O(5) quantum rotors on the simple orthorhombic lattice

Each site of the infinite simple orthorhombic lattice has a unit vector n with 5 components, whose squared angular momentum L² has levels l(l + 3). A site has 2 a-axis bonds, 2 b-axis bonds and 2 c-axis bonds.
H = ½ Σ L_i² − 3 Σ_a-axis n_i·n_j − (3/2) Σ_b-axis n_i·n_j − ¾ Σ_c-axis n_i·n_j.
Bound the ground-state energy per site, e.

Bounds are rounded outwards (lower ones down, upper ones up). Gaps come from the printed bounds.

Write the coupling as −(21/4)n·γn, where the matrix γ has 2/7 on a-axis bonds, 1/7 on b-axis bonds and 1/14 on c-axis bonds. Then −1 ≤ γ ≤ 1, and dropping L² gives e ≥ −21/4. Next give each bond the share |γ_ij| of its ends' kinetic energy. Its ground state is rotation invariant, and there it is |γ_ij| times the pendulum L² − (21/2) cos θ, with cos θ = n_i·n_j, which is tridiagonal on the zonal harmonics C_l, since cos θ C_l = ((l + 3)C_(l+1) + l C_(l−1))/(2l + 3). Its off-diagonal entries are negative, so putting any positive numbers in place of the C_l bounds it by the least ratio of a row's value to its C_l. Successive ratios C_l/C_(l−1) = 0.363, 0.24, 0.169, 0.152, 1, 1, … give at least −3.812. The shares add up to ½ per site, so e ≥ −1.906.

Completing a square gives L_i² ≥ div F_i − F_i² for any tangent field F_i. For a matrix B = b(γ), let F_i be the part of (Bn)_i tangent to the sphere, and s = n_i·(Bn)_i. Then L_i² ≥ 4(B_ii − s) + s² − (Bn)_i², and s² − 4s ≥ −4. What is left of H is a quadratic form in unit vectors, which its extreme eigenvalue bounds, so
e ≥ 2 tr b − 2 − ½ max(b² + (21/2)γ),
with the trace taken per site and the maximum over −1 ≤ γ ≤ 1. Closed walks, with steps u = 2/7, v = 1/7 and w = 1/14, give tr γ² = 2u² + 2v² + 2w² = 3/14 and tr γ⁴ = 6u⁴ + 24u²v² + 24u²w² + 6v⁴ + 24v²w² + 6w⁴ = 261/2744, while tr γ = tr γ³ = 0.
b = 3 − 1.75γ has tr b = 3 and b² + (21/2)γ = 9 + 3.0625γ² ≤ 12.063, so e ≥ −2.032.
b = 3.28 − 1.8γ − 0.84γ² has tr b = 3.1 and b² + (21/2)γ = 10.7584 − 1.308γ − 2.2704γ² + 3.024γ³ + 0.7056γ⁴ ≤ 10.91, so e ≥ −1.255.
b = 3.27 − 1.6γ − 0.75γ² − 0.48γ³ has tr b ≈ 3.10929 and b² + (21/2)γ = 10.6929 + 0.036γ − 2.345γ² − 0.7392γ³ + 2.0985γ⁴ + 0.72γ⁵ + 0.2304γ⁶ ≤ 10.694, so e ≥ −1.129.
The spherical model's b = √(10.5 − (21/2)γ) has tr b ≥ 3.1338 by Gauss quadrature, so e ≥ −0.983, which is the spin-wave energy less 2.

From above, independent rotors with |ψ|² = exp(κ cos θ) have ⟨cos θ⟩ = m(κ) = I_(5/2)(κ)/I_(3/2)(κ) and energy ½κm − (21/4)m². At κ = 4.3, m = 0.6047 and e ≤ −0.619. The bound from a Jastrow state, |ψ|² = exp(−0.36 × potential energy), is only −0.406.

The table collects the lower bounds, by the degree of b. Gaps to −0.619 are relative to the best trial state's |e|, 0.619.
method | e ≥ | gap | seconds
single bonds | −1.906 | 208% | –
degree 1 | −2.032 | 228% | 0.003
degree 2 | −1.255 | 103% | 0.005
degree 3 | −1.129 | 82% | 0.008
degree 5 | −1.022 | 65% | 0.01
degree 8 | −0.992 | 60% | 0.04
square root | −0.983 | 59% | 0.08
So −0.983 ≤ e ≤ −0.619. Second-order perturbation theory gives −(9 + 9/4 + 9/16)/20 ≈ −0.591, above a trial state. Spin waves give −21/4 + 2 × 3.134 ≈ 1.02, above a trial state.
The structure factor S(k) averages to n² = 1 over the zone. For k ≠ 0, reflection positivity caps each component's susceptibility at 1/ε, with ε = (21/2)(1 − γ(k)), and its double commutator with H is 4/5. So S(k) ≤ ½√(20/ε), whose average is at most ½√20 × 0.356. The rest, at least 0.20, must sit at k = 0, which proves long-range order.

With the coupling scaled, and the better lower bound's gap relative to the size of the upper bound:
factor | e ≥ (bonds) | e ≥ (square root) | e ≤ | state | gap
1/8 | −0.04261 | −0.01156 | −0.00911 | Jastrow | 27%
1/4 | −0.1655 | −0.0466 | −0.0352 | Jastrow | 32%
1/2 | −0.599 | −0.193 | −0.127 | Jastrow | 52%
2 | −5.27 | −3.64 | −3.14 | product | 16%
4 | −13.10 | −10.47 | −9.82 | product | 6.6%
16 | −66.96 | −60.93 | −59.84 | product | 1.8%